Local energies for atoms coupled to cavities on two fused pentagons

The bonds ⟨ij⟩ are 1–2, 1–5, 1–8, 2–3, 3–4, 4–5, 5–6, 6–7, 7–8. N bosonic excitations hop by −Σ t(bᵢ†bⱼ + bⱼ†bᵢ). On sites 2, 3, 4, 6, 7 and 8 a two-level atom holds at most one, at energy δ, and elsewhere a cavity holds any number, at energy 0. Enclose the lowest eigenvalue E₀ for
  (a) N = 2; t = 1; δ = 4
  (b) N = 2; t = 1 on 2–3, 3–4, 6–7, 7–8 and 2 elsewhere; δ = −3

Bounds are rounded outwards (lower ones down, upper ones up). Percentages come from the rounded numbers as printed.

(a) Use the symmetric wavefunction ψ of the N positions, labelled by the sites' occupations. A hop from a site with n bosons then carries a factor n. No off-diagonal element is positive, so by Perron–Frobenius some ground state is nonnegative and has every symmetry. Up to the site permutations (1 5)(2 4)(6 8) and (2 8)(3 7)(4 6), the amplitudes (with their weights) are ψ₁ on 20000000 (2), ψ₂ on 11000000 (8), ψ₃ on 10100000 (8), ψ₄ on 10010000 (8), ψ₅ on 10001000 (2), ψ₆ on 01100000 (8), ψ₇ on 01010000 (4), ψ₈ on 01000100 (4), ψ₉ on 01000010 (8), ψ₁₀ on 01000001 (4), ψ₁₁ on 00100010 (2). The weight w counts the configurations that share an amplitude, times N!/Π nᵢ!. H is symmetric for the squared norm Σ wψ², and ⟨H⟩ = Σ wψ(Hψ)/Σ wψ². On the amplitudes, H acts as
  (Hψ)₁ = −4ψ₂ − 2ψ₅
  (Hψ)₂ = −ψ₁ + 4ψ₂ − ψ₃ − ψ₄ − ψ₁₀
  (Hψ)₃ = −ψ₂ + 3ψ₃ − ψ₄ − ψ₆ − ψ₉
  (Hψ)₄ = −ψ₂ − ψ₃ + 4ψ₄ − ψ₅ − ψ₇ − ψ₈
  (Hψ)₅ = −2ψ₁ − 4ψ₄
  (Hψ)₆ = −ψ₃ + 8ψ₆ − ψ₇
  (Hψ)₇ = −2ψ₄ − 2ψ₆ + 8ψ₇
  (Hψ)₈ = −2ψ₄ + 8ψ₈ − 2ψ₉
  (Hψ)₉ = −ψ₃ − ψ₈ + 8ψ₉ − ψ₁₀ − ψ₁₁
  (Hψ)₁₀ = −2ψ₂ − 2ψ₉ + 8ψ₁₀
  (Hψ)₁₁ = −4ψ₉ + 8ψ₁₁
The row sums are −6, 0, −1, −1, −6, 6, 4, 4, 4, 4, 4, so E₀ ≥ −6 (Gershgorin).

For any positive ψ, the lowest level is a weighted average of the entry-by-entry ratios Hψ/ψ, as the overlap of ψ with that nonnegative ground state shows. So the least ratio is a lower bound (Barta), while ⟨H⟩ is an upper bound. ψ = (3, 1, 1, 1, 3, 1, 1, 1, 1, 1, 1) gives Hψ = (−10, −2, −1, −3, −10, 6, 4, 4, 4, 4, 4), with ratios of about −3.33, −2, −1, −3, −3.33, 6, 4, 4, 4, 4, 4. The least gives E₀ ≥ −10/3 ≥ −3.3334, and ⟨H⟩ = (−60 − 16 − 8 − 24 − 60 + 48 + 16 + 16 + 32 + 16 + 8)/(18 + 8 + 8 + 8 + 18 + 8 + 4 + 4 + 8 + 4 + 2) = −16/45 ≤ −0.3555.

ψ = (19, 4, 2, 4, 19, 1, 1, 1, 1, 1, 1) gives Hψ = (−54, −10, −4, −11, −54, 5, −2, −2, 3, −2, 4), with ratios of about −2.84, −2.5, −2, −2.75, −2.84, 5, −2, −2, 3, −2, 4. The least gives E₀ ≥ −54/19 ≥ −2.8422, and ⟨H⟩ = (−2052 − 320 − 64 − 352 − 2052 + 40 − 8 − 8 + 24 − 8 + 8)/(722 + 128 + 32 + 128 + 722 + 8 + 4 + 4 + 8 + 4 + 2) = −2396/881 ≤ −2.7196.

Hence −2.8422 ≤ E₀ ≤ −2.7196, a gap of 4.5% of the trial energy's depth below the best unsymmetrized configuration (at 0). Numerically (uncertified) E₀ ≈ −2.7819, so the upper bound has 51% of the slack.

(b) Now
  (Hψ)₁ = −8ψ₂ − 4ψ₅
  (Hψ)₂ = −2ψ₁ − 3ψ₂ − ψ₃ − 2ψ₄ − 2ψ₁₀
  (Hψ)₃ = −ψ₂ − 5ψ₃ − ψ₄ − 2ψ₆ − 2ψ₉
  (Hψ)₄ = −2ψ₂ − ψ₃ − 3ψ₄ − 2ψ₅ − 2ψ₇ − 2ψ₈
  (Hψ)₅ = −4ψ₁ − 8ψ₄
  (Hψ)₆ = −2ψ₃ − 6ψ₆ − ψ₇
  (Hψ)₇ = −4ψ₄ − 2ψ₆ − 6ψ₇
  (Hψ)₈ = −4ψ₄ − 6ψ₈ − 2ψ₉
  (Hψ)₉ = −2ψ₃ − ψ₈ − 6ψ₉ − ψ₁₀ − ψ₁₁
  (Hψ)₁₀ = −4ψ₂ − 2ψ₉ − 6ψ₁₀
  (Hψ)₁₁ = −4ψ₉ − 6ψ₁₁
The row sums are −12, −10, −11, −12, −12, −9, −12, −12, −11, −12, −10, so E₀ ≥ −12.

ψ = (17, 14, 12, 18, 19, 8, 17, 19, 13, 16, 10) gives Hψ = (−188, −156, −134, −204, −212, −89, −190, −212, −147, −178, −112), with ratios of about −11.06, −11.14, −11.17, −11.33, −11.16, −11.125, −11.18, −11.16, −11.31, −11.125, −11.2. The least gives E₀ ≥ −34/3 ≥ −11.3334, and ⟨H⟩ = (−6392 − 17472 − 12864 − 29376 − 8056 − 5696 − 12920 − 16112 − 15288 − 11392 − 2240)/(578 + 1568 + 1152 + 2592 + 722 + 512 + 1156 + 1444 + 1352 + 1024 + 200) ≤ −11.2039.

ψ = (70, 58, 51, 77, 80, 34, 72, 81, 56, 66, 43) gives Hψ = (−784, −651, −570, −864, −896, −378, −808, −906, −628, −740, −482), with ratios of about −11.2, −11.22, −11.18, −11.22, −11.2, −11.12, −11.22, −11.19, −11.21, −11.21, −11.21. The least gives E₀ ≥ −651/58 ≥ −11.2242, and ⟨H⟩ = (−109760 − 302064 − 232560 − 532224 − 143360 − 102816 − 232704 − 293544 − 281344 − 195360 − 41452)/(9800 + 26912 + 20808 + 47432 + 12800 + 9248 + 20736 + 26244 + 25088 + 17424 + 3698) ≤ −11.2048.

Hence −11.2242 ≤ E₀ ≤ −11.2048, a gap of 0.37% of the trial energy's depth below the best unsymmetrized configuration (at −6). Numerically E₀ ≈ −11.2049, so the lower bound has over 99% of the slack.